A Landau-level droplet of six spin-polarized fermions at L = 48 with inverse-square repulsion: bounds from smaller clusters

Six spin-polarized fermions in the plane are restricted to one Landau level, with orbitals of angular momentum 0, 1, 2, … and total angular momentum L = 48, which leaves 1,729 states. A pair of relative angular momentum m (odd) has the energy V_m = 1/m, which is 1/r² in the lowest level, scaled. Bound the least interaction energy E.

Bounds are rounded outwards (lower ones down, upper ones up), the certificate's constant down, and the first term of each S(x) up. Gaps come from the printed numbers.

The energy is Σ V_m n_m, where n_m ≥ 0 is the mean number of pairs with that m, so conditions on the n_m bound it from below. The m of the 15 pairs sum to 6/2 times the part of L that isn't in the centre of mass, so Σ m n_m ≤ 6·48/2 = 144, a mean m ≤ 48/5. The optimum, on the convex hull of V_m, is n₉ = 10.5 and n₁₁ = 4.5, with V₉ = 1/9 and V₁₁ = 1/11, so E ≥ 10.5·(1/9) + 4.5·(1/11) → 1.57.

The guiding-centre structure factor at wave number √x is a mean square. Averaged over directions, that says S(x) = 3 exp(x/2) + Σ n_m L_m(x) ≥ 0, with Laguerre's L_m. With the first term rounded up, that optimum has S(0.4) ≈ 3.67 + 10.5·(−0.492) + 4.5·(−0.445) ≈ −3.5. Imposing it at 19 points up to x = 5 gives 2.13, at n₅ ≈ 7.86, n₇ ≈ 1.67 and n₁₇ ≈ 5.47 (rounded afterwards). The rounded certificate is V_m ≥ 0.3273 − 0.0148 m + 0.177 L_m(0.4) for m = 1, 3, …, 47, so E ≥ 15·0.3273 − 0.0148·144 − 0.177·3.67 ≥ 2.12. The unrounded certificate, which isn't printed, proves the stronger 2.13.

Clusters give another bound. Let e_k(M) be the least energy of k particles with angular momentum M. Any k of the six have the same energy per pair as the whole, and a mean internal M ≤ 48(k − 1)/5, so the lower convex hull of e_k over all M ≤ 48 bounds that energy. Only M near the mean are listed, but the hull also takes in the others, bounded by diagonalization or by the hull for k − 1.
k = 3, mean M ≤ 96/5: for M = 15 to 24, e₃ ≥ 0.4305, 0.4305, 0.4269, 0.3541, 0.3541, 0.3525, 0.3007, 0.3007, 0.2997, 0.2613. The hull rests on M = 18 and 21, so E ≥ (15/3)·[(3/5)·0.3541 + (2/5)·0.3007] ≥ 1.66.
k = 4, mean M ≤ 144/5: for M = 24 to 33, e₄ ≥ 1.0003, 0.9858, 0.8515, 0.8515, 0.836, 0.8281, 0.7266, 0.7266, 0.7149, 0.7078. The hull rests on M = 26 and 30, so E ≥ (15/6)·[(3/10)·0.8515 + (7/10)·0.7266] ≥ 1.91.
k = 5, mean M ≤ 192/5: for M = 34 to 43, e₅ ≥ 1.7016, 1.6082, 1.6082, 1.5666, 1.5063, 1.5063, 1.3897, 1.3897, 1.3461, 1.3408. The hull rests on M = 35 and 40, so E ≥ (15/10)·[(8/25)·1.6082 + (17/25)·1.3897] ≥ 2.18.

From above, the best single configuration, in the orbitals 0, 7, 8, 10, 11, 12, has n₁, n₃, …, n₁₅ ≈ 1.35, 2.55, 2.94, 1.70, 0.80, 0.68, 0.82, 1.17 and, from all its unrounded n_m, E ≤ 3.49. Diagonalization gives 0.02, 3.42, 2.76, 1.62, 1.20, 1.05, 0.98, 0.97 and E ≤ 2.47.
bound | largest matrix | E ≥ | gap/2.47 | time
pairs | 1 | 1.57 | 36% | –
pairs and S(x) | 1 | 2.13 | 14% | 20 ms
k = 3 | 48 | 1.66 | 33% | 10 ms
k = 4 | 378 | 1.91 | 23% | 0.1 s
k = 5 | 1469 | 2.18 | 12% | 2 s

For L = 45 to 50, the best of these methods, rerun at each L (reaching k = 5, 5, 5, 5, 4 and 4, with clusters capped at 1,600 states), put E in [2.34, 2.55], [2.29, 2.55], [2.24, 2.52], [2.18, 2.47], [2.08, 2.40], [2.04, 2.29].